Checking a proposed bound for an Ising model with Dzyaloshinskii–Moriya terms on a triangle

Each site has a spin ½ with Pauli matrices X, Y, Z, and a string is a product of these. A bound on the lowest eigenvalue E₀ is claimed by adding the numbered lines. Is the proof sound, and is the claim true?
  (a) H = −3Z₁Z₂ − 3Z₁Z₃ − 3Z₂Z₃ + X₁Z₂ − Z₁X₂ + X₁Z₃ − Z₁X₃ + X₂Z₃ − Z₂X₃
    (1) −3Z₁Z₃ − Z₁X₂ + X₂Z₃ ≥ −3, as the strings commute, and their product keeps the three terms from all being negative
    (2) X₁Z₂ − 3Z₁Z₂ + X₁Z₃ ≥ −√11, as these anticommute
    (3) −Z₁X₃ − 3Z₂Z₃ ≥ −√10, as these anticommute
    (4) −Z₂X₃ ≥ −1
    Claim: E₀ ≥ −4 − √10 − √11
  (b) H = −2Z₁Z₂ − 2Z₁Z₃ − 2Z₂Z₃ + X₁Z₂ − Z₁X₂ + X₁Z₃ − Z₁X₃ + X₂Z₃ − Z₂X₃
    (1) −2Z₁Z₃ − Z₁X₂ + X₂Z₃ ≥ −2, as one term is frustrated
    (2) X₁Z₂ − 2Z₁Z₂ + X₁Z₃ ≥ −√6, as these anticommute
    (3) −Z₁X₃ − 2Z₂Z₃ ≥ −√5, as these anticommute
    (4) −Z₂X₃ ≥ −1
    Claim: E₀ ≥ −3 − √5 − √6
  (c) H = −Z₁Z₂ − Z₁Z₃ + Z₂Z₃ + 2X₁Z₂ − 2Z₁X₂ + X₁Z₃ − Z₁X₃ + X₂Z₃ − Z₂X₃
    (1) −Z₁Z₂ − Z₁X₃ − Z₂X₃ ≥ −1, as one term is frustrated
    (2) Z₂Z₃ + 2X₁Z₂ + X₁Z₃ ≥ −2, as one term is frustrated
    (3) −2Z₁X₂ ≥ −2
    (4) −Z₁Z₃ ≥ −1
    (5) X₂Z₃ ≥ −1
    Claim: E₀ ≥ −7

Proved bounds are rounded outwards (lower ones down, upper ones up). Percentages come from the rounded numbers as printed.

(a) Line by line:
(1) (−Z₁Z₃)(−Z₁X₂) = X₂Z₃, so when the first two terms are negative the third is positive. The cheapest term to give up leaves −3.
(2) X₁Z₂ and X₁Z₃ commute, and leave the cross term 2(X₁Z₂)(X₁Z₃) = 2Z₂Z₃. The square is 11 + 2Z₂Z₃, so the minimum is −√13, not −√11.
(3) (−Z₁X₃ − 3Z₂Z₃)² = 10, so the minimum is −√10.
(4) (−Z₂X₃)² = 1, so the minimum is −1.
The left sides add up to H. With line (2) corrected, the argument proves only E₀ ≥ −3 − √13 − √10 − 1 = −4 − √10 − √13 ≥ −10.7679, against the claimed −4 − √10 − √11 ≈ −10.4789.

For an upper bound, take the state (unnormalized, with Z = 1 on ↑):
  6|↑↑↑⟩ + |↑↑↓⟩ − |↓↑↑⟩ on sites 1, 2 and 3, with ⟨X₁Z₂⟩ = ⟨X₁Z₃⟩ = −6/19, ⟨Z₁X₂⟩ = ⟨X₂Z₃⟩ = 0, ⟨Z₁Z₂⟩ = ⟨Z₂Z₃⟩ = 18/19, ⟨Z₁X₃⟩ = ⟨Z₂X₃⟩ = 6/19, ⟨Z₁Z₃⟩ = 17/19
This gives ⟨H⟩ = −3·(18/19) − 3·(17/19) − 3·(18/19) − 6/19 − 6/19 − 6/19 − 6/19 = −183/19 ≤ −9.6315. That does not contradict the claim.

On any set of mutually anticommuting strings P, Σ⟨P⟩² ≤ 1, because the operator Σ⟨P⟩P has the mean Σ⟨P⟩² and squares to that same number. These inequalities can be added with weights. The weighted sets
  1 × {Z₁Z₂, Z₁X₂, X₁Z₃}
  1 × {Z₁Z₃, X₁Z₂, Z₁X₃}
  1 × {Z₁Z₃, X₁Z₃, Z₂X₃}
  1 × {Z₁Z₂, X₁Z₂, X₂Z₃}
  1 × {Z₂Z₃, Z₁X₂, Z₂X₃}
  1 × {Z₂Z₃, Z₁X₃, X₂Z₃}
add up to 2⟨Z₁Z₂⟩² + 2⟨Z₁Z₃⟩² + 2⟨Z₂Z₃⟩² + 2⟨X₁Z₂⟩² + 2⟨Z₁X₂⟩² + 2⟨X₁Z₃⟩² + 2⟨Z₁X₃⟩² + 2⟨X₂Z₃⟩² + 2⟨Z₂X₃⟩² ≤ 6. By Cauchy–Schwarz, with each squared coupling divided by its coefficient in that sum,
  ⟨H⟩² ≤ 6·(9/2 + 9/2 + 9/2 + 1/2 + 1/2 + 1/2 + 1/2 + 1/2 + 1/2) = 99,
so E₀ ≥ −3√11 ≥ −9.9499. The claim is true, though its proof was not sound.

Hence −9.9499 ≤ E₀ ≤ −9.6315, a gap of 3.3% of the trial energy's depth below the spectrum's mean (at 0). Numerically (uncertified) E₀ ≈ −9.6487, so the lower bound has 95% of the slack.

(b) Line by line:
(1) (−Z₁Z₃)(−Z₁X₂) = X₂Z₃, so when the first two terms are negative the third is positive. The cheapest term to give up leaves −2.
(2) X₁Z₂ and X₁Z₃ commute, and leave the cross term 2(X₁Z₂)(X₁Z₃) = 2Z₂Z₃. The square is 6 + 2Z₂Z₃, so the minimum is −2√2, not −√6.
(3) (−Z₁X₃ − 2Z₂Z₃)² = 5, so the minimum is −√5.
(4) (−Z₂X₃)² = 1, so the minimum is −1.
The left sides add up to H. With line (2) corrected, the argument proves only E₀ ≥ −2 − 2√2 − √5 − 1 = −3 − 2√2 − √5 ≥ −8.0645, against the claimed −3 − √5 − √6 ≈ −7.6856.

For an upper bound, take the state:
  4|↑↑↑⟩ + |↑↑↓⟩ − |↓↑↑⟩ on sites 1, 2 and 3, with ⟨X₁Z₂⟩ = ⟨X₁Z₃⟩ = −4/9, ⟨Z₁X₂⟩ = ⟨X₂Z₃⟩ = 0, ⟨Z₁Z₂⟩ = ⟨Z₂Z₃⟩ = 8/9, ⟨Z₁X₃⟩ = ⟨Z₂X₃⟩ = 4/9, ⟨Z₁Z₃⟩ = 7/9
This gives ⟨H⟩ = −2·(8/9) − 2·(7/9) − 2·(8/9) − 4/9 − 4/9 − 4/9 − 4/9 = −62/9 ≤ −6.8888. That does not contradict the claim.

The weighted sets
  1 × {Z₁Z₂, Z₁X₂, X₁Z₃}
  1 × {Z₁Z₃, X₁Z₂, Z₁X₃}
  1 × {Z₁Z₃, X₁Z₃, Z₂X₃}
  1 × {Z₁Z₂, X₁Z₂, X₂Z₃}
  1 × {Z₂Z₃, Z₁X₂, Z₂X₃}
  1 × {Z₂Z₃, Z₁X₃, X₂Z₃}
add up to 2⟨Z₁Z₂⟩² + 2⟨Z₁Z₃⟩² + 2⟨Z₂Z₃⟩² + 2⟨X₁Z₂⟩² + 2⟨Z₁X₂⟩² + 2⟨X₁Z₃⟩² + 2⟨Z₁X₃⟩² + 2⟨X₂Z₃⟩² + 2⟨Z₂X₃⟩² ≤ 6. By Cauchy–Schwarz,
  ⟨H⟩² ≤ 6·(4/2 + 4/2 + 4/2 + 1/2 + 1/2 + 1/2 + 1/2 + 1/2 + 1/2) = 54,
so E₀ ≥ −3√6 ≥ −7.3485. The claim is true, though its proof was not sound.

Hence −7.3485 ≤ E₀ ≤ −6.8888, a gap of 6.7% of the trial energy's depth below the spectrum's mean (at 0). Numerically E₀ ≈ −6.9418, so the lower bound has 88% of the slack.

(c) Line by line:
(1) (−Z₁Z₂)(−Z₁X₃) = Z₂X₃, so when the first two terms are negative the third is negative too. The least value is −3, not −1.
(2) (Z₂Z₃)(X₁Z₂) = X₁Z₃, so when the first two terms are negative the third is positive. The cheapest term to give up leaves −2.
(3) (−2Z₁X₂)² = 4, so the minimum is −2.
(4) (−Z₁Z₃)² = 1, so the minimum is −1.
(5) (X₂Z₃)² = 1, so the minimum is −1.
The left sides add up to H. With line (1) corrected, the argument proves only E₀ ≥ −3 − 2 − 2 − 1 − 1 = −9, against the claimed −7.

For an upper bound, take the state:
  6|↑↑↑⟩ + 6|↑↑↓⟩ + 2|↑↓↑⟩ + 3|↑↓↓⟩ − 3|↓↑↑⟩ − 2|↓↑↓⟩ + 2|↓↓↑⟩ + 2|↓↓↓⟩ on sites 1, 2 and 3, with ⟨X₁Z₂⟩ = −40/53, ⟨X₁Z₃⟩ = ⟨X₂Z₃⟩ = −8/53, ⟨Z₁X₂⟩ = 40/53, ⟨Z₁Z₂⟩ = 27/53, ⟨Z₁X₃⟩ = ⟨Z₂X₃⟩ = 32/53, ⟨Z₁Z₃⟩ = −5/53, ⟨Z₂Z₃⟩ = 5/53
This gives ⟨H⟩ = −27/53 + 5/53 + 5/53 + 2·(−40/53) − 2·(40/53) − 8/53 − 32/53 − 8/53 − 32/53 = −257/53 ≤ −4.8490. That does not contradict the claim.

The weighted sets
  1 × {Z₁X₂, X₁Z₃, Z₂X₃}
  2 × {Z₁Z₂, Z₁X₂, X₁Z₃}
  3 × {Z₁Z₃, X₁Z₂, Z₁X₃}
  1 × {X₁Z₂, Z₁X₃, X₂Z₃}
  2 × {Z₁Z₂, X₁Z₂, X₂Z₃}
  3 × {Z₂Z₃, Z₁X₂, Z₂X₃}
add up to 4⟨Z₁Z₂⟩² + 3⟨Z₁Z₃⟩² + 3⟨Z₂Z₃⟩² + 6⟨X₁Z₂⟩² + 6⟨Z₁X₂⟩² + 3⟨X₁Z₃⟩² + 4⟨Z₁X₃⟩² + 3⟨X₂Z₃⟩² + 4⟨Z₂X₃⟩² ≤ 12. By Cauchy–Schwarz,
  ⟨H⟩² ≤ 12·(1/4 + 1/3 + 1/3 + 4/6 + 4/6 + 1/3 + 1/4 + 1/3 + 1/4) = 41,
so E₀ ≥ −√41 ≥ −6.4032. The claim is true, though its proof was not sound.

Hence −6.4032 ≤ E₀ ≤ −4.8490, a gap of 32% of the trial energy's depth below the spectrum's mean (at 0). Numerically E₀ ≈ −4.8508, so the lower bound has over 99% of the slack.